At which order in the interaction does each density-matrix bound fail? Sulfur trioxide (SO₃), (12e, 10o)

The model geometry is planar D3h, with these bond lengths in Å: each S–O 1.44. H is the Coulomb Hamiltonian of 12 electrons in the 10 active orbitals of a ¹A₁ CASSCF/cc-pVDZ solution, with 14 inner orbitals (8 a₁, 1 b₁, 5 b₂) kept full. The orbitals listed are the canonical Hartree–Fock orbitals of this H. This finite model is defined by its integrals in double precision, and its lower bounds say nothing about the continuum.

Orbitals (C2v labels; main atomic weights):
1 (a₁): σ(S–O); O 2p 52%, S 3s 46%
2 (a₁): σ(S–O1); O1 2p 49%, O2/O3 2p 28%
3 (b₂): σ(S–O2, S–O3); O2/O3 2p 75%, S 3p 19%
4 (b₁): π(S–O); O 2p 53%, S 3p 46%
5 (a₂): nonbonding π; O2/O3 2p 97%
6 (b₁): nonbonding π; O1 2p 65%, O2/O3 2p 32%
7 (b₁): π*(S–O); S 3p 53%, O 2p 46%
8 (a₁): σ*(S–O); S 3s 46%, O 2p 44%
9 (a₁): σ*(S–O1); S 3p 40%, O1 2p 13%, non-valence 24%
10 (b₂): σ*(S–O2, S–O3); S 3p 40%, O2/O3 2p 22%, non-valence 24%

The determinant Φ with occupations |2222220000⟩ lies at −621.9880 hartree. E is H's lowest singlet eigenvalue, in millihartree (mEh) from there, and −E will be called the correlation energy. Now let F be Φ's Fock operator and H(λ) = F + λ(H − F), with integrals again in double precision. E(λ) is its lowest singlet eigenvalue minus ⟨Φ|H(λ)|Φ⟩. How do the lower bounds on E(λ)/λ² depend on λ?

Energy bounds are rounded outwards (lower ones down, upper ones up). The gaps and percentages that follow come from the printed numbers.

⟨H⟩ is linear in the one- and two-electron density matrices (the moments), so its minimum under conditions that every state obeys is a lower bound, here certified in interval arithmetic. The minimizing moments are called the optimum. With annihilators a, occupations n = a†a and their total N, ⟨B†B⟩ ≥ 0 for any linear combination B of monomials aa (D), a†a† (Q) or a†a (G). For aaa (T1) or a†aa (T2), the three-electron terms cancel in ⟨B†B + BB†⟩ ≥ 0. The moments are spin-invariant, and obey the sum rules ⟨X(N − 12)⟩ = ⟨XS_z⟩ = 0 for X = 1 or a†a.

The orbital energies are −1113, −790, −790, −742, −555, −555, 122, 293, 855, 855 mEh. As λ → 0, E/λ² tends to the MP2 energy. In it, moving electrons i,j → a,b gives −c(x² + y² − xy)/Δ, with the repulsion integrals x = (i,a|j,b) and y = (i,b|j,a), the rise Δ in orbital energies, and c = 1, 2 or 4 orderings of the indices. The largest terms are:
2,6 → 7,8: (2,7|6,8) = −7 and (2,8|6,7) = −78, so −4×(7² + 78² − 7×78)/1760 = −12.7
3,5 → 7,8: (3,7|5,8) = 7 and (3,8|5,7) = 78, so −4×(7² + 78² − 7×78)/1760 = −12.7
6,6 → 7,7: (6,7|6,7) = 98, so −98²/1354 = −7.1
5,5 → 7,7: (5,7|5,7) = 98, so −98²/1354 = −7.1
1,4 → 7,8: (1,7|4,8) = −31 and (1,8|4,7) = −68, so −4×(31² + 68² − 31×68)/2270 = −6.1
2,4 → 7,9: (2,7|4,9) = 8 and (2,9|4,7) = 57, so −4×(8² + 57² − 8×57)/2509 = −4.6
3,4 → 7,10: (3,7|4,10) = 8 and (3,10|4,7) = 57, so −4×(8² + 57² − 8×57)/2509 = −4.6
From unrounded integrals, all terms add up to −109.72 (uncertified).

Bounds on E/λ², from above by the numerically exact full-CI state Ψ, with each gap as a share of that correlation energy. Pauli caps each spin orbital at one electron, and – was not solved. At λ = 2, the lowest state is no longer one that resembles Φ.
λ | weight of Φ | upper | D+Pauli | DQ | DG | DQG | DQG+T1 | DQG+T1+T2
1/32 | 0.99995 | −110.23 | −211184 (191485%) | −475 (331%) | −125.83 (14%) | −118.40 (7.4%) | −113.38 (2.9%) | –
1/16 | 0.99979 | −110.76 | −106439 (95999%) | −472 (326%) | −126.62 (14%) | −119.01 (7.4%) | −113.92 (2.9%) | –
1/8 | 0.9991 | −111.8507 | −54052 (48225%) | −468 (318%) | −128.47 (15%) | −120.30 (7.6%) | −115.07 (2.9%) | −111.8537 (0.0027%)
1/4 | 0.9964 | −114.2040 | −27828 (24267%) | −464 (306%) | −132.76 (16%) | −123.19 (7.9%) | −117.67 (3.0%) | −114.2204 (0.014%)
1/2 | 0.9843 | −119.6873 | −14652 (12142%) | −469 (292%) | −143.1 (20%) | −130.25 (8.8%) | −124.17 (3.7%) | −119.7925 (0.088%)
1 | 0.918 | −134.682 | −7945 (5799%) | −629 (367%) | −173.4 (29%) | −151.71 (13%) | −143.98 (6.9%) | −135.619 (0.70%)
2 | 0.000 | −212.9 | −4475 (2002%) | −1252 (488%) | −308.9 (45%) | −269.7 (27%) | −256.9 (21%) | −233.3 (9.6%)
−1/2 | 0.9880 | −103.1390 | −44981 (43512%) | −781 (657%) | −118.79 (15%) | −113.04 (9.6%) | −108.43 (5.1%) | −103.1830 (0.043%)
−1 | 0.953 | −99.050 | −25134 (25275%) | −4013 (3951%) | −119.2 (20%) | −114.63 (16%) | −109.60 (11%) | −99.332 (0.28%)
seconds at λ = 1 | – | – | 0.3 | 0.3 | 0.5 | 0.6 | 1.6 | 14

If a gap in E goes as λᵖ, then doubling λ multiplies the gap in E/λ² by 2ᵖ⁻².
conditions | λ | p
D+Pauli | 1/32 to 1/16 | 2 + log₂(106328.24/211073.77) = 1.0
DQ | 1/32 to 1/16 | 2 + log₂(361.24/364.77) = 2.0
DG | 1/32 to 1/16 | 2 + log₂(15.86/15.60) = 2.0
DQG | 1/32 to 1/16 | 2 + log₂(8.25/8.17) = 2.0
DQG+T1 | 1/32 to 1/16 | 2 + log₂(3.16/3.15) = 2.0
DQG+T1+T2 | 1/8 to 1/4 | 2 + log₂(0.0164/0.0030) = 4.5
To judge by these couplings: D+Pauli fails already at first order; DQ, DG, DQG and DQG+T1 get the second-order (MP2) term wrong; DQG+T1+T2 has an error that falls much faster than λ².

An eigenvalue is the least value of a condition's mean square over B with coefficients of norm 1. These are uncertified, like the moments below (– if above −10⁻⁵).
λ | 1/8 | 1/4 | 1/2 | 1 | 2 | −1/2 | −1
G at the DQ optimum | −0.012 | −0.047 | −0.15 | −0.64 | −2.6 | −0.27 | −2.9
T1 at the DQG optimum | −0.00004 | −0.00019 | −0.00084 | −0.0045 | −0.056 | −0.00077 | −0.0034
T2 at the DQG optimum | −0.00007 | −0.00030 | −0.0014 | −0.0072 | −0.091 | −0.0012 | −0.0065

At λ = 1/4, the DQ optimum violates G, for example on orbitals 8 [σ*(S–O)] and 9 [σ*(S–O1)]. Take B₁ = a†₉↓a₈↓ and B₂ = a†₈↑a₉↑.
rounded mean of | Ψ | DQ
B₁†B₁ = n₈↓(1−n₉↓) = n₈↓ − n₈↓n₉↓ | 0.0011 | 0.0033
B₂†B₂ = (1−n₈↑)n₉↑ = n₉↑ − n₈↑n₉↑ | 0.0004 | −0.0004
B₁†B₂ = a†₈↓a₉↓a†₈↑a₉↑ = a†₈↑a†₈↓a₉↓a₉↑ | 0.0001 | 0.0023
The last column's −0.0004 for B₂ is already impossible, and the cross term makes it worse. For B = B₁ − 2B₂, ⟨B†B⟩ = 0.0033 − 4×0.0004 − 4×0.0023 = −0.0075, against 0.0023 in Ψ.

At λ = 1/4, the DQG optimum violates T1, for example on orbitals 1 [σ(S–O)], 2 [σ(S–O1)], 8 [σ*(S–O)] and 9 [σ*(S–O1)]. Take B₁ = a₈↑a₂↑a₁↓ and B₂ = a₉↑a₂↑a₁↓ (braces are anticommutators).
rounded mean of | Ψ | DQG
{B₁†, B₁} = n₁↓n₂↑n₈↑ + (1−n₁↓)(1−n₂↑)(1−n₈↑) = 1 − n₁↓ − n₂↑ − n₈↑ + n₁↓n₂↑ + n₁↓n₈↑ + n₂↑n₈↑ | 0.00062 | 0.00058
{B₂†, B₂} = n₁↓n₂↑n₉↑ + (1−n₁↓)(1−n₂↑)(1−n₉↑) | 0.00014 | 0.00000
{B₁†, B₂} = [n₁↓n₂↑ − (1−n₁↓)(1−n₂↑)]a†₈↑a₉↑ = −(1 − n₁↓ − n₂↑)a†₈↑a₉↑ | −0.00018 | −0.00019
In the last column B₂ has a mean square of about zero, which by Cauchy–Schwarz leaves no room for such a cross term. For B = B₁ + 2B₂, ⟨B†B + BB†⟩ = 0.00058 + 4×0.00000 − 4×0.00019 = −0.00018, against 0.00046 in Ψ.

At λ = 1/4, the DQG optimum violates T2, for example on orbitals 1 [σ(S–O)] and 8 [σ*(S–O)]. For B = a†₁↓a₈↑a₁↑, {B†, B} = n₁↑(1−n₁↓)n₈↑ + (1−n₁↑)n₁↓(1−n₈↑) = n₁↓ − n₁↑n₁↓ + n₁↑n₈↑ − n₁↓n₈↑ has the mean 0.00013 in Ψ, but −0.00005 in that optimum.

At λ = 2, the DQ optimum violates G, for example on orbitals 5, 6 [nonbonding π], 9 [σ*(S–O1)] and 10 [σ*(S–O2, S–O3)]. Take B₁ = a†₁₀↑a₆↓ and B₂ = a†₉↑a₅↓.
rounded mean of | Ψ | DQ
B₁†B₁ = n₆↓(1−n₁₀↑) = n₆↓ − n₆↓n₁₀↑ | 0.537 | 0.004
B₂†B₂ = n₅↓(1−n₉↑) = n₅↓ − n₅↓n₉↑ | 0.458 | 0.004
B₁†B₂ = a†₆↓a₁₀↑a†₉↑a₅↓ = −a†₆↓a†₉↑a₁₀↑a₅↓ | −0.002 | 0.768
In the last column the cross term's size exceeds the Cauchy–Schwarz limit √(0.004×0.004) = 0.004. For B = B₁ − B₂, ⟨B†B⟩ = 0.004 + 0.004 − 2×0.768 = −1.528, against 0.999 in Ψ.

At λ = −1, the DG optimum violates Q, for example on orbitals 5, 6 [nonbonding π]. Take B₁ = a†₅↑a†₅↓ and B₂ = a†₆↑a†₆↓.
rounded mean of | Ψ | DG
B₁†B₁ = (1−n₅↑)(1−n₅↓) = 1 − n₅↑ − n₅↓ + n₅↑n₅↓ | 0.0058 | 0.0103
B₂†B₂ = (1−n₆↑)(1−n₆↓) = 1 − n₆↑ − n₆↓ + n₆↑n₆↓ | 0.0058 | 0.0103
B₁†B₂ = a₅↓a₅↑a†₆↑a†₆↓ = a†₆↑a†₆↓a₅↓a₅↑ | 0.0056 | 0.0125
In the last column the cross term's size exceeds the Cauchy–Schwarz limit √(0.0103×0.0103) = 0.0103. For B = B₁ − B₂, ⟨B†B⟩ = 0.0103 + 0.0103 − 2×0.0125 = −0.0044, against 0.0004 in Ψ.

The DQ gap is 13 times the DG gap with repulsion (λ = 1), and 194 times it with attraction (λ = −1).